Raising a lower bound a few operators at a time: one C–H σ bond and two Si–C π bonds of the molecule C=[SiH]C=[SiH2]

The molecule C₂H₆Si₂ (SMILES C=[SiH]C=[SiH2], with its heavy atoms numbered from the left). Bond lengths in Å: C1–Si2, C3–Si4 1.76; C1–H5 1.08. We keep 6 electrons in 6 localized RHF/6-31G orbitals, and freeze the other 40. Filled in the mean field: 1 = σ(C1–H5), 2 = π(C3–Si4), 3 = π(C1–Si2). Empty: 4 = π*(C3–Si4), 5 = π*(C1–Si2), 6 = σ*(C1–H5).

Let a_p and b_p remove an up and a down electron from orbital p, and E_pq = a_p†a_q + b_p†b_q. Then H = Σ h_pq E_pq + ½ Σ (pq|rs) (E_pq E_rs − δ_qr E_ps) is defined by these rounded integrals, with h_pq = h_qp and (pq|rs) = (qp|rs) = (rs|pq). Any others are set to zero. That can drop small repulsion integrals, apart from their mean field, which we add to h. With that and the rounding, this H is only a model of the active space. Energies are in millihartree.
h11 = −2297, h22 = −1280, h33 = −1694, h44 = −1018, h55 = −1442, h66 = −1395, h16 = −147, h23 = −34, h24 = −172, h25 = 49, h34 = 84, h35 = −244, h45 = 67
(11|11) = 681, (11|22) = 125, (11|33) = 364, (11|44) = 119, (11|55) = 330, (11|66) = 639, (22|22) = 365, (22|33) = 166, (22|44) = 347, (22|55) = 201, (22|66) = 125, (33|33) = 371, (33|44) = 153, (33|55) = 349, (33|66) = 358, (44|44) = 360, (44|55) = 182, (44|66) = 118, (55|55) = 358, (55|66) = 326, (66|66) = 649
(13|13) = 23, (15|15) = 20, (16|16) = 156, (23|23) = 5, (24|24) = 105, (25|25) = 17, (34|34) = 8, (35|35) = 104, (36|36) = 13, (45|45) = 13, (56|56) = 14
(11|23) = −6, (11|24) = 22, (11|25) = −26, (11|34) = −40, (11|35) = 129, (11|45) = −26, (22|16) = 13, (22|23) = 2, (22|24) = 66, (22|25) = 40, (22|34) = 18, (22|35) = −32, (22|45) = 33, (33|16) = 68, (33|23) = 5, (33|24) = 31, (33|25) = −27, (33|34) = −32, (33|35) = 66, (33|45) = −16, (44|16) = 12, (44|23) = −4, (44|24) = 34, (44|25) = 41, (44|34) = 22, (44|35) = −24, (44|45) = 28, (55|16) = 66, (55|23) = 11, (55|24) = 45, (55|25) = −24, (55|34) = −25, (55|35) = 32, (55|45) = −7, (66|16) = −18, (66|23) = −6, (66|24) = 22, (66|25) = −25, (66|34) = −39, (66|35) = 128, (66|45) = −26
(12|13) = −2, (12|15) = −2, (13|14) = −4, (13|15) = 21, (13|36) = 15, (13|46) = −3, (13|56) = 15, (14|15) = −4, (14|36) = −3, (14|56) = −3, (15|36) = 14, (15|46) = −3, (15|56) = 15, (16|23) = −2, (16|24) = 5, (16|25) = −6, (16|34) = −10, (16|35) = 41, (16|45) = −8, (23|24) = 11, (23|25) = −4, (23|35) = −14, (23|45) = 3, (24|25) = 14, (24|34) = −7, (24|35) = −5, (24|45) = 27, (25|34) = 6, (25|35) = −2, (25|45) = 11, (34|35) = −18, (34|45) = 4, (35|45) = −17, (36|46) = −3, (36|56) = 13, (46|56) = −3

E₀ is the lowest energy of this finite-basis H for 6 electrons with total spin 0. ⟨H⟩ is linear in the moments γ_pq = ⟨E_pq⟩ and Γ(pq|rs) = ⟨E_pq E_rs⟩ − δ_qr γ_ps, the spin-free one- and two-electron reduced density matrices (RDMs). As H is real, we can take the state to be real, with γ_pq = γ_qp and Γ(pq|rs) = Γ(rs|pq) = Γ(qp|sr). Minimizing ⟨H⟩ over all values of the moments that meet a chosen set of necessary conditions is a semidefinite program, and gives a lower bound (the variational 2-RDM method, or bootstrap).

Our operators are the excitations E_pq, the triplet excitations M_pq = √6 b_p†a_q, the singlet pairs S_pq = b_q a_p + b_p a_q, the triplet pairs T_pq = √6 a_q a_p, the hole pairs S† and T†, and c_p = √2 a_p and c†. The square roots only clear fractions. Averaging a state over all directions of its spin leaves γ and Γ unchanged, so we always do so, for trial states too. Then γ and Γ determine the averages of our operators' products. Normal ordering gives
⟨E_pq†E_rs⟩ = δ_pr γ_qs + Γ(qp|rs)
⟨M_pq†M_rs⟩ = 3δ_pr γ_qs − Γ(qp|rs) − 2Γ(qs|rp)
⟨S_pq†S_rs⟩ = Γ(pr|qs) + Γ(ps|qr)
For holes, add 2δ_pq w_rs + 2δ_rs w_pq − δ_ps w_rq − δ_rq w_ps to each Γ(pq|rs), where w = δ − γ.

The N-representability conditions that we impose are:
- Sum rules, two for the number of electrons and one for the total spin: Σ γ_pp = 6, Σ_r Γ(pq|rr) = 5γ_pq and Σ_r Γ(pr|rq) = −γ_pq.
- Box bounds: 0 ≤ γ_pp ≤ 2, 0 ≤ Γ(pp|qq) ≤ 4, and any other γ is within ±1 and Γ within ±2.
- ⟨A†A⟩ ≥ 0 for each single operator A above.
- The square O†O has ⟨O†O⟩ ≥ 0 for every real combination O of the operators in a chosen basis, so that their moment matrix ⟨A†B⟩ is positive semidefinite. It has a block for each type of operator, and the constant 1 counts as type E. Complete blocks give the P (S, T), Q (S†, T†) and G (E, M) conditions.

This H is small enough to diagonalize, so we do that first. To make a trial state, we take the main kets of the exact lowest state, and optimize and round their amplitudes. This trial state, which we don't normalize, gives an upper bound. In its kets, pq creates the singlet pair a_p†b_q† + a_q†b_p†, and pp creates a_p†b_p†.
ψ = 200|11 22 33⟩ − 48|11 33 44⟩ − 45|11 22 55⟩ − 17|22 33 66⟩ + 12|11 22 45⟩ + 11|11 44 55⟩ − 8|11 23 44⟩ − 7|11 25 34⟩ − 5|11 24 33⟩ + 5|11 25 33⟩ − 4|11 22 35⟩ + 4|13 22 56⟩ + 4|22 55 66⟩ + 4|33 44 66⟩ − 3|11 22 44⟩ − 3|11 25 44⟩ − 2|11 24 35⟩ − 2|22 33 55⟩ − |13 22 46⟩ − |13 44 56⟩ − |16 22 35⟩ − |22 45 66⟩
Its energy is U ≈ −6630.116, and its correlation energy, counted from its first ket, is 69. The orbitals hold 1.98, 1.88, 1.88, 0.13, 0.11 and 0.02 electrons. By the gap we mean U minus the lower bound, and by a gain or loss a rise or fall of the lower bound. We also solve with complete blocks beforehand, and use that bound and E₀ to judge our progress and decide when to stop.

We start from the 110 operators that come nearest to annihilating ψ, and add 11 by a quick search that, after each solve, takes the candidate with the highest estimated gain per operator. That gives this basis:
Block E: all but the constant, E33, E41, E42, E52, E53, E62 and E63
Block M: all but M41, M42, M51, M52, M61, M62 and M63
Block S: all but S11, S12, S13 and S23
Block S†: all but S44†, S45†, S46† and S55†
Block T: all but T12, T13, T14 and T23
Block T†: all but T45†, T46† and T56†
Block c: c4, c5, c6
Block c†: c1†, c2†, c3†
The bound is then −6693.7.

At each step we look for single operators or small groups that would rule out the current minimizer, and shortlist them, mainly by cheap estimates that use ψ. We try each candidate by solving again, and keep the one that raises the bound most per operator. Those that we show or work through are picked afterwards: the winner, and a sample that favours large gains and violations. Choices are made before rounding, and ties or very near ties are broken arbitrarily. Gains, losses and computed bounds follow from the rounded gaps, so a very small gain or loss shows as zero. Moments, matrix entries, weights and other diagnostics are each rounded from unrounded values, so they can disagree in the last digits, or show as zero when small. Numbers are computed in floating point unless they are called proved. Proved bounds are rounded outwards, and the windows between them come from the printed numbers, as do percentages. By the minimizer we mean the optimal moments, taken near their analytic centre if they aren't unique.

The dual solution is a certificate: it writes ⟨H⟩ as the bound plus nonnegative terms, such as weighted squares. A term's slack is its value in ψ, so the slacks add up to the gap and show where the bound, or ψ, falls short. In a tight certificate, an operator's square can therefore have a large weight only if the operator nearly annihilates ψ. A certificate's split into squares isn't unique, so squares that we quote in different places can come from different splits.

Step 1. The gap is 63.6. We try 24 candidates.
Slack in each block or other part of the certificate, leaving out any that rounds to zero: E 28, M 14, S 10, S† 12.
Terms with most slack, taking at most one from each block: the square of E16 + 0.59 E11 − 0.58 E22 + 0.52 E66 + … with weight 136 has 17; the square of S55 + 0.9 S44 + 0.41 S33 + 0.37 S22 + … with weight 34 has 8.
The off-diagonal moments that lower the minimizer's energy most, relative to ψ, are Γ(16|35) = −0.53 (−0.06 in ψ; coefficient 82 in ⟨H⟩, counting every term with this moment), Γ(35|35) = −0.58 (−0.42 in ψ; coefficient 104 in ⟨H⟩), γ24 = 0.01 (−0.03 in ψ; coefficient −344 in ⟨H⟩) and Γ(16|16) = −0.25 (−0.17 in ψ; coefficient 156 in ⟨H⟩).
As a check, we then solve for each operator not yet in block E, with these gains: the constant → 10.7; E33 → 10.7; E41 → 0.8; E42 → 9.8; E52 → 1.7; E53 → 28.8; E62 → 0.1; E63 → 0.8.
And for each not yet in block M: M41 → 0.4; M42 → 3.0; M51 → 6.4; M52 → 0.6; M61 → 3.3; M62 → 0.0; M63 → 2.3.
And for each not yet in block S: S11 → 3.2; S12 → 0.0; S13 → 3.9; S23 → 4.4.
And for each not yet in block S†: S44† → 5.8; S45† → 2.1; S46† → 0.2; S55† → 10.5.
And for each not yet in block T: T12 → 0.0; T13 → 1.1; T14 → 0.1; T23 → 0.3.
And for each not yet in block T†: T45† → 0.7; T46† → 0.0; T56† → 0.9.
The best of these is also the best of our candidates. We keep E53, which moves an electron from π(C1–Si2) to π*(C1–Si2). To see why E35 and E53 go together, note that E35|11 22 55⟩ = E53|11 22 33⟩. These kets have amplitudes −45 and 200 in ψ, so they cancel in E35 + 0.23 E53. Its square averages to 0.011 in ψ, against 0.10 for E35 alone. The new certificate has E53 in the square of E16 + 0.72 E11 − 0.71 E22 + 0.51 E35 + 0.21 E53 + …, with weight 136, and its cross terms with E53 supply 56 of the coefficient 82 of Γ(16|35) in ⟨H⟩.

If a square averages to −v at the minimizer, forcing it up to zero should raise the bound by about kv²/2, where k is its stiffness. A new operator often gains more than that, since it allows other squares too. One extra solve gives the stiffness of every square: 1/k = gᵀ(∇²Φ)⁻¹g, where g is the gradient of that average with respect to the independent moments, and Φ = −μ Σ log det is the interior-point solver's barrier, summed over the blocks and scalar inequalities, at the central path's point with μ = gap/200.

Step 2. The gap is 34.8. We try 24 candidates, and show 10.
Terms with most slack: the square of E16 + 0.6 E24 − 0.44 E25 + 0.23 E61 + … with weight 62 has 7; the square of S33† + 0.5 S11† − 0.49 S25† − 0.39 S34† + … with weight 22 has 5.
(a) The minimizer has γ44 = 0.212 (0.13 in ψ), Γ(22|22) = 1.679 (1.88 in ψ), γ22 = 1.826, Γ(22|44) = 0.097 and Γ(44|44) = 0.18. For O = E22 + 0.8 E44 − 2,
⟨O†O⟩ = [γ22 + Γ(22|22)] + 0.64[γ44 + Γ(44|44)] + 4 + 1.6Γ(22|44) − 4γ22 − 3.2γ44 = 3.505 + 0.251 + 4.000 + 0.155 − 7.304 − 0.678 = −0.071, against 0.016 in ψ.
Adding the constant would give the enlarged matrix the lowest eigenvalue −0.022, whose eigenvector's square has stiffness 14000, which suggests a gain of 3.4. It gains 10.7.
(b) The minimizer has Γ(24|24) = −0.55 (−0.45 in ψ; coefficient 105 in ⟨H⟩). For O = S22† + 0.3 S44†,
⟨O†O⟩ = [4 − 4γ22 + 2Γ(22|22)] + 0.09[4 − 4γ44 + 2Γ(44|44)] + 1.2Γ(24|24) = 0.05 + 0.32 − 0.66 = −0.29, against 0.014 in ψ.
Adding S44† would give eigenvalue −0.36 and stiffness 100, so we expect 6.5. It gains 9.6.
Gains from other candidates: E33 → 10.7; E42 → 6.9; M42 → 3.6; M51 → 0.4; S12 → 0.0; S23 → 3.2; S55† → 7.5; T23 → 0.2.
We keep the constant.

Step 3. The gap is 24.13. We try 24 candidates, and show 9.
Terms with most slack: the square of E24 + 0.81 E16 − 0.58 E25 + 0.47 E22 + … with weight 29 has 7; the square of S44 + 0.43 S55 + 0.35 S22 − 0.29 S35 + … with weight 57 has 3.2; the square of M16 − 0.35 M55 + 0.34 M35 − 0.16 M44 + … with weight 15 has 1.4.
(a) The minimizer has Γ(24|34) = 0.36 (0.07 in ψ; coefficient −14 in ⟨H⟩) and Γ(24|24) = −0.55 (−0.45 in ψ; coefficient 105 in ⟨H⟩). For A = E24, B = E34, C = E42 and D = E43,
⟨A†A⟩ = γ44 + Γ(24|42) = 0.13
⟨A†B⟩ = Γ(24|43) = −0.02, ⟨B†B⟩ = γ44 + Γ(34|43) = 0.08
⟨A†C⟩ = Γ(24|24) = −0.55, ⟨B†C⟩ = Γ(24|34) = 0.36, ⟨C†C⟩ = γ22 + Γ(24|42) = 1.80
⟨A†D⟩ = Γ(24|34) = 0.36, ⟨B†D⟩ = Γ(34|34) = −0.04, ⟨C†D⟩ = γ23 + Γ(24|43) = 0.04, ⟨D†D⟩ = γ33 + Γ(34|43) = 1.73
So O = A − 0.6B + 0.4C − 0.2D has ⟨O†O⟩ = −0.23, against 0.085 in ψ.
Adding E42 would give eigenvalue −0.21 and stiffness 320, so we expect 7.1. It gains 7.93.
(b) The minimizer has Γ(11|44) = 0.34 (0.25 in ψ) and Γ(14|15) = 0.15 (0.00 in ψ; coefficient −8 in ⟨H⟩). For A = M14, B = M36 and C = M51,
⟨A†A⟩ = 3γ44 − 2Γ(11|44) − Γ(14|41) = 0.050
⟨A†B⟩ = −2Γ(13|64) − Γ(14|63) = 0.009, ⟨B†B⟩ = 3γ66 − 2Γ(33|66) − Γ(36|63) = 0.029
⟨A†C⟩ = −3Γ(14|15) = −0.46, ⟨B†C⟩ = −Γ(15|36) − 2Γ(16|35) = 0.27, ⟨C†C⟩ = 3γ11 − 2Γ(11|55) − Γ(15|51) = 5.58
So O = A − 0.9B + 0.1C has ⟨O†O⟩ = −0.028, against 0.038 in ψ.
Adding M51 would give eigenvalue −0.047 and stiffness 180, so we expect 0.20. It gains 0.35.
Gains from other candidates: M42 → 4.47; M62 → 0.00; S11 → 2.47; S12 → 0.00; S13 → 0.27; S23 → 2.27; S46† → 0.26.
We keep E42, which moves an electron from π(C3–Si4) to π*(C3–Si4). Note that E24|11 33 44⟩ = E42|11 22 33⟩. These kets have amplitudes −48 and 200 in ψ, so they cancel in E24 + 0.24 E42. Its square averages to 0.0065 in ψ, against 0.11 for E24 alone. The new certificate has E42 in the square of E24 + 0.26 E42 + 0.2 E22 − 0.23 + …, with weight 112, and its cross terms with E42 supply 58 of the coefficient 105 of Γ(24|24) in ⟨H⟩.

Step 4. The gap is 16.20. We try 23 candidates, and show 8.
Terms with most slack: the square of E22 + 0.95 E44 − 0.82 E16 − 2.18 + … with weight 116 has 2.5; the square of M16 + 0.8 M35 − 0.7 M55 − 0.58 M33 + … with weight 14 has 1.4.
(a) The minimizer has Γ(16|25) = 0.20 (0.00 in ψ; coefficient −12 in ⟨H⟩). For A = E16, B = E34, C = E52 and D = E61,
⟨A†A⟩ = γ66 + Γ(16|61) = 0.027
⟨A†B⟩ = Γ(16|43) = −0.006, ⟨B†B⟩ = γ44 + Γ(34|43) = 0.07
⟨A†C⟩ = Γ(16|25) = 0.196, ⟨B†C⟩ = Γ(25|34) = −0.26, ⟨C†C⟩ = γ22 + Γ(25|52) = 1.81
⟨A†D⟩ = Γ(16|16) = −0.22, ⟨B†D⟩ = Γ(16|34) = 0.01, ⟨C†D⟩ = Γ(16|52) = −0.02, ⟨D†D⟩ = γ11 + Γ(16|61) = 1.98
So O = A − 0.4B − 0.2C + 0.1D has ⟨O†O⟩ = −0.029, against 0.062 in ψ.
Adding E52 would give eigenvalue −0.052 and stiffness 950, so we expect 1.3. It gains 3.31.
(b) The minimizer has Γ(14|36) = 0.19 (0.01 in ψ; coefficient −6 in ⟨H⟩) and Γ(16|16) = −0.22 (−0.17 in ψ; coefficient 156 in ⟨H⟩). For A = M16, B = M43 and C = M61,
⟨A†A⟩ = 3γ66 − 2Γ(11|66) − Γ(16|61) = 0.055
⟨A†B⟩ = −2Γ(14|36) − Γ(16|34) = −0.39, ⟨B†B⟩ = 3γ33 − 2Γ(33|44) − Γ(34|43) = 5.36
⟨A†C⟩ = −3Γ(16|16) = 0.65, ⟨B†C⟩ = −2Γ(13|46) − Γ(16|43) = −0.01, ⟨C†C⟩ = 3γ11 − 2Γ(11|66) − Γ(16|61) = 5.90
So O = A + 0.1B − 0.1C has ⟨O†O⟩ = −0.040, against 0.052 in ψ.
Adding M61 would give eigenvalue −0.089 and stiffness 270, so we expect 1.1. It gains 2.90.
Gains from other candidates: M42 → 1.20; S11 → 2.73; S44† → 0.58; S45† → 0.85; S55† → 2.34; T45† → 0.02.
We keep E52, which moves an electron from π(C3–Si4) to π*(C1–Si2).

Step 5. The gap is 12.89. We try 23 candidates.
Off the diagonal, the energy is lowered most by Γ(16|16) = −0.22 (−0.17 in ψ; coefficient 156 in ⟨H⟩), Γ(11|34) = 0.08 (−0.01 in ψ; coefficient −80 in ⟨H⟩) and γ25 = −0.01 (0.04 in ψ; coefficient 98 in ⟨H⟩).
As a check, we then solve for each operator not yet in block E, with these gains: E33 → 0.00; E41 → 0.72; E62 → 0.01; E63 → 1.04.
And for each not yet in block M: M41 → 0.02; M42 → 1.56; M51 → 0.22; M52 → 0.03; M61 → 2.93; M62 → 0.00; M63 → 0.01.
And for each not yet in block S: S11 → 2.43; S12 → 0.00; S13 → 0.15; S23 → 0.52.
And for each not yet in block S†: S44† → 0.59; S45† → 0.66; S46† → 0.38; S55† → 1.71.
And for each not yet in block T†: T45† → 0.01; T46† → 0.00; T56† → 0.00.
The same check in block T gives only gains that round to zero.
The best of these is also the best of our candidates. We keep M61, which moves an electron from σ(C1–H5) to σ*(C1–H5) and flips its spin. Note that M16|22 33 66⟩ = −M61|11 22 33⟩. These kets have amplitudes −17 and 200 in ψ, so they cancel in M16 − 0.085 M61. Its square averages to 0.0029 in ψ, against 0.045 for M16 alone. The new certificate has M61 in the square of M16 + 0.14 M44 + 0.14 M35 − 0.1 M61 + …, with weight 81, and its cross terms with M61 supply 49 of the coefficient 156 of Γ(16|16) in ⟨H⟩.

Step 6. The gap is 9.96. We try 21 candidates, and show 9.
(a) The minimizer has Γ(36|36) = −0.080 (0.00 in ψ; coefficient 13 in ⟨H⟩), Γ(15|15) = −0.122 (−0.02 in ψ; coefficient 20 in ⟨H⟩), Γ(11|11) = 1.97, Γ(13|13) = −0.01, Γ(16|16) = −0.194, Γ(33|33) = 1.84, Γ(35|35) = −0.441, Γ(55|55) = 0.114, Γ(56|56) = 0.011 and Γ(66|66) = 0.019. For O = S66 + 0.9 S55 + 0.3 S33 + 0.2 S11,
⟨O†O⟩ = 2Γ(66|66) + 1.62Γ(55|55) + 0.18Γ(33|33) + 0.08Γ(11|11) + 3.6Γ(56|56) + 1.2Γ(36|36) + 0.8Γ(16|16) + 1.08Γ(35|35) + 0.72Γ(15|15) + 0.24Γ(13|13) = 0.711 (diagonal) − 0.778 (cross terms) = −0.067, against 0.083 in ψ.
Adding S11 would give eigenvalue −0.076 and stiffness 16, so we expect 0.05. It gains 1.64.
(b) The minimizer has Γ(33|33) = 1.838 (1.87 in ψ), Γ(13|13) = −0.006 (0.004 in ψ; coefficient 23 in ⟨H⟩), γ11 = 1.977, γ33 = 1.864, γ55 = 0.12 and Γ(11|11) = 1.975. For O = S33† + 0.9 S11† + 0.3 S55†,
⟨O†O⟩ = [4 − 4γ33 + 2Γ(33|33)] + 0.81[4 − 4γ11 + 2Γ(11|11)] + 0.09[4 − 4γ55 + 2Γ(55|55)] + 3.6Γ(13|13) + 1.2Γ(35|35) + 1.08Γ(15|15) = 0.220 + 0.034 + 0.337 − 0.022 − 0.529 − 0.132 = −0.092, against 0.069 in ψ.
Adding S55† would give eigenvalue −0.10 and stiffness 320, so we expect 1.6. It gains 1.40.
Gains from other candidates: E41 → 0.51; M42 → 1.47; M51 → 0.29; S23 → 0.53; S44† → 0.42; S45† → 0.64; S45† and S55† → 2.89.
We keep S11, which takes a singlet pair from σ(C1–H5). Note that S66|22 33 66⟩ = S11|11 22 33⟩. These kets have amplitudes −17 and 200 in ψ, so they cancel in S66 + 0.085 S11. Its square averages to 0.00036 in ψ, against 0.028 for S66 alone. The new certificate has S11 in the square of S55 + 0.7 S66 − 0.49 S45 + 0.13 S11 + …, with weight 23, and its cross terms with S11 supply 12 of the coefficient 20 of Γ(15|15) in ⟨H⟩.

Step 7. The gap is 8.32. We try 20 candidates, and show 8.
Terms with most slack: the square of E56 + 0.36 E31 − 0.31 E15 − 0.24 E46 + … with weight 72 has 1.1; the square of M44 + 0.66 M22 + 0.48 M45 + 0.45 M33 + … with weight 31 has 0.9; the square of S55 + 0.39 S16 + 0.39 S44 − 0.28 S45 + … with weight 35 has 0.8.
(a) The minimizer has Γ(26|36) = −0.10 (0.00 in ψ; coefficient 0 in ⟨H⟩). For A = M36, B = M15 and C = M62,
⟨A†A⟩ = 3γ66 − 2Γ(33|66) − Γ(36|63) = 0.0147
⟨A†B⟩ = −2Γ(13|65) − Γ(15|63) = 0.0017, ⟨B†B⟩ = 3γ55 − 2Γ(11|55) − Γ(15|51) = 0.014
⟨A†C⟩ = −3Γ(26|36) = 0.310, ⟨B†C⟩ = −Γ(15|26) − 2Γ(16|25) = −0.07, ⟨C†C⟩ = 3γ22 − 2Γ(22|66) − Γ(26|62) = 5.60
So O = A − 0.3B − 0.06C has ⟨O†O⟩ = −0.0046, against 0.026 in ψ.
Adding M62 would give eigenvalue −0.0093 and stiffness 81, so we expect less than 0.01. It gains 0.00.
(b) The minimizer has Γ(25|34) = −0.28 (−0.11 in ψ; coefficient 12 in ⟨H⟩). For A = M24, B = M35, C = M42 and D = M53,
⟨A†A⟩ = 3γ44 − 2Γ(22|44) − Γ(24|42) = 0.33
⟨A†B⟩ = −2Γ(23|54) − Γ(24|53) = 0.14, ⟨B†B⟩ = 3γ55 − 2Γ(33|55) − Γ(35|53) = 0.35
⟨A†C⟩ = −3Γ(24|24) = 1.37, ⟨B†C⟩ = −Γ(24|35) − 2Γ(25|34) = 0.55, ⟨C†C⟩ = 3γ22 − 2Γ(22|44) − Γ(24|42) = 5.55
⟨A†D⟩ = −Γ(24|35) − 2Γ(25|34) = 0.55, ⟨B†D⟩ = −3Γ(35|35) = 1.33, ⟨C†D⟩ = −2Γ(23|54) − Γ(24|53) = 0.14, ⟨D†D⟩ = 3γ33 − 2Γ(33|55) − Γ(35|53) = 5.57
So O = A + 0.8B − 0.3C − 0.3D has ⟨O†O⟩ = −0.25, against 0.11 in ψ.
Adding M42 would give eigenvalue −0.19 and stiffness 48, so we expect 0.87. It gains 1.40.
Gains from other candidates: E41 → 0.26; M63 → 0.00; S13 → 0.09; S23 → 0.55; S45† and S55† → 1.64; S55† → 0.78.
We keep M42, which moves an electron from π(C3–Si4) to π*(C3–Si4) and flips its spin. Note that M24|11 33 44⟩ = −M42|11 22 33⟩. These kets have amplitudes −48 and 200 in ψ, so they cancel in M24 − 0.24 M42. Its square averages to 0.018 in ψ, against 0.34 for M24 alone. The new certificate has M42 in the square of M24 + 0.28 M55 − 0.24 M42 + 0.18 M25 + …, with weight 32, and its cross terms with M42 supply 46 of the coefficient 105 of Γ(24|24) in ⟨H⟩.

Step 8. The gap is 6.92. We try 21 candidates, and show 11.
Slack by part: E 3.3, M 1.7, S 1.1, S† 0.5, T 0.2, T† 0.1.
(a) The minimizer has Γ(14|15) = 0.14 (0.00 in ψ; coefficient −8 in ⟨H⟩) and Γ(15|51) = −0.121 (−0.108 in ψ; coefficient 20 in ⟨H⟩). For A = E15 and B = E41,
⟨A†A⟩ = γ55 + Γ(15|51) = 0.0030
⟨A†B⟩ = Γ(14|15) = 0.137, ⟨B†B⟩ = γ11 + Γ(14|41) = 1.86
So O = A − 0.1B has ⟨O†O⟩ = −0.0058, against 0.020 in ψ.
Adding E41 would give eigenvalue −0.011 and stiffness 2600, so we expect 0.16. It gains 0.31.
(b) The minimizer has Γ(14|15) = 0.14 (0.00 in ψ; coefficient −8 in ⟨H⟩) and Γ(15|15) = −0.07 (−0.02 in ψ; coefficient 20 in ⟨H⟩). For A = S11†, B = S33†, C = S45† and D = S55†,
⟨A†A⟩ = 4 − 4γ11 + 2Γ(11|11) = 0.04
⟨A†B⟩ = 2Γ(13|13) = −0.020, ⟨B†B⟩ = 4 − 4γ33 + 2Γ(33|33) = 0.23
⟨A†C⟩ = 2Γ(14|15) = 0.27, ⟨B†C⟩ = 2Γ(34|35) = 0.22, ⟨C†C⟩ = 2 − γ44 − γ55 + Γ(44|55) + Γ(45|54) = 1.78
⟨A†D⟩ = 2Γ(15|15) = −0.14, ⟨B†D⟩ = 2Γ(35|35) = −0.88, ⟨C†D⟩ = −2γ45 + 2Γ(45|55) = 0.02, ⟨D†D⟩ = 4 − 4γ55 + 2Γ(55|55) = 3.73
So O = A + 0.9B − 0.3C + 0.3D has ⟨O†O⟩ = −0.16, against 0.13 in ψ.
Adding S45† and S55† would give eigenvalue −0.11 and stiffness 210, so we expect 1.3. They gain 1.69, and separately they gain 0.40 and 0.77.
(c) The minimizer has Γ(56|65) = −0.004 (0.001 in ψ; coefficient 14 in ⟨H⟩) and Γ(15|36) = −0.060 (−0.029 in ψ; coefficient 28 in ⟨H⟩). For A = S56 and B = S13,
⟨A†A⟩ = Γ(55|66) + Γ(56|65) = 0.0044
⟨A†B⟩ = Γ(15|36) + Γ(16|35) = −0.127, ⟨B†B⟩ = Γ(11|33) + Γ(13|31) = 1.85
So O = A + 0.07B has ⟨O†O⟩ = −0.0043, against 0.0018 in ψ.
Adding S13 would give eigenvalue −0.0061 and stiffness 2800, so we expect 0.05. It gains 0.07.
Gains from other candidates: M41 → 0.05; M41 and M51 → 0.31; M51 → 0.11; M63 → 0.00; S23 → 0.15; S44† → 0.01; S45† → 0.40; S55† → 0.77.
We keep S45† and S55†.

With 9 operators added, the bound is −6635.35 and the gap is 5.23. We stop here, because little is left to gain in this way.

To judge what completing one block would gain, we can add up kv²/2 over the negative eigenvectors that it would have at the last minimizer:
block | lowest eigenvalue | Σ kv²/2 | gain
E | −0.0058 | 0.03 | 0.11
M | −0.015 | 0.13 | 0.33
S | −0.014 | 0.10 | 0.22
S† | −0.033 | 0.09 | 0.22
T | −0.00012 | <0.01 | 0.01
T† | −0.000033 | <0.01 | 0.00
Completing every block, which gives all of P, Q and G, would leave a gap of 4.58. Adding the T1 and T2 conditions as well, ⟨O†O + OO†⟩ ≥ 0 for every cubic O, would leave 1.026.

To see which of the first 7 choices still matter, we take each out of the final basis in turn:
operators | gain when added | loss if removed now
E53 | 28.8 | 23.41
1 | 10.7 | 2.24
E42 | 7.93 | 5.18
E52 | 3.31 | 2.65
M61 | 2.93 | 2.01
S11 | 1.64 | 0.42
M42 | 1.40 | 1.45

The sum-of-squares certificate for the conditions that we chose, rounded to rational numbers and verified in exact arithmetic, proves E₀ ≥ −6635.35. These are some of its main squares:
weight | operator | slack
402 | E16 − 0.2 E11 − 0.18 E66 + 0.61 + … | 0.4
189 | E66 + 0.99 E11 + 0.25 E35 − 1.49 + … | 0.2
170 | E22 + 0.97 E44 − 0.41 E35 − 2.11 + … | 0.4
75 | E24 + 0.25 E42 + 0.21 E25 + 0.16 E54 + … | 0.4
42 | M24 − 0.23 M42 − 0.22 M22 + 0.19 M25 + … | 0.3
27 | S55 − 0.45 S35 + 0.31 S66 + 0.23 S33 + … | 0.3
The sum E11 + E66 counts the electrons in σ(C1–H5) and σ*(C1–H5) together, and that number fluctuates much less than its parts: its variance is 0.00035 in ψ, against 0.030 for E11 alone.

With the trial state, we have proved −6635.35 ≤ E₀ ≤ −6630.11, a window of 5.24, or 7.6% of ψ's correlation energy. Our earlier diagonalization gave E₀ ≈ −6631.12, so the lower bound is off by 4.23 and the upper by 1.01.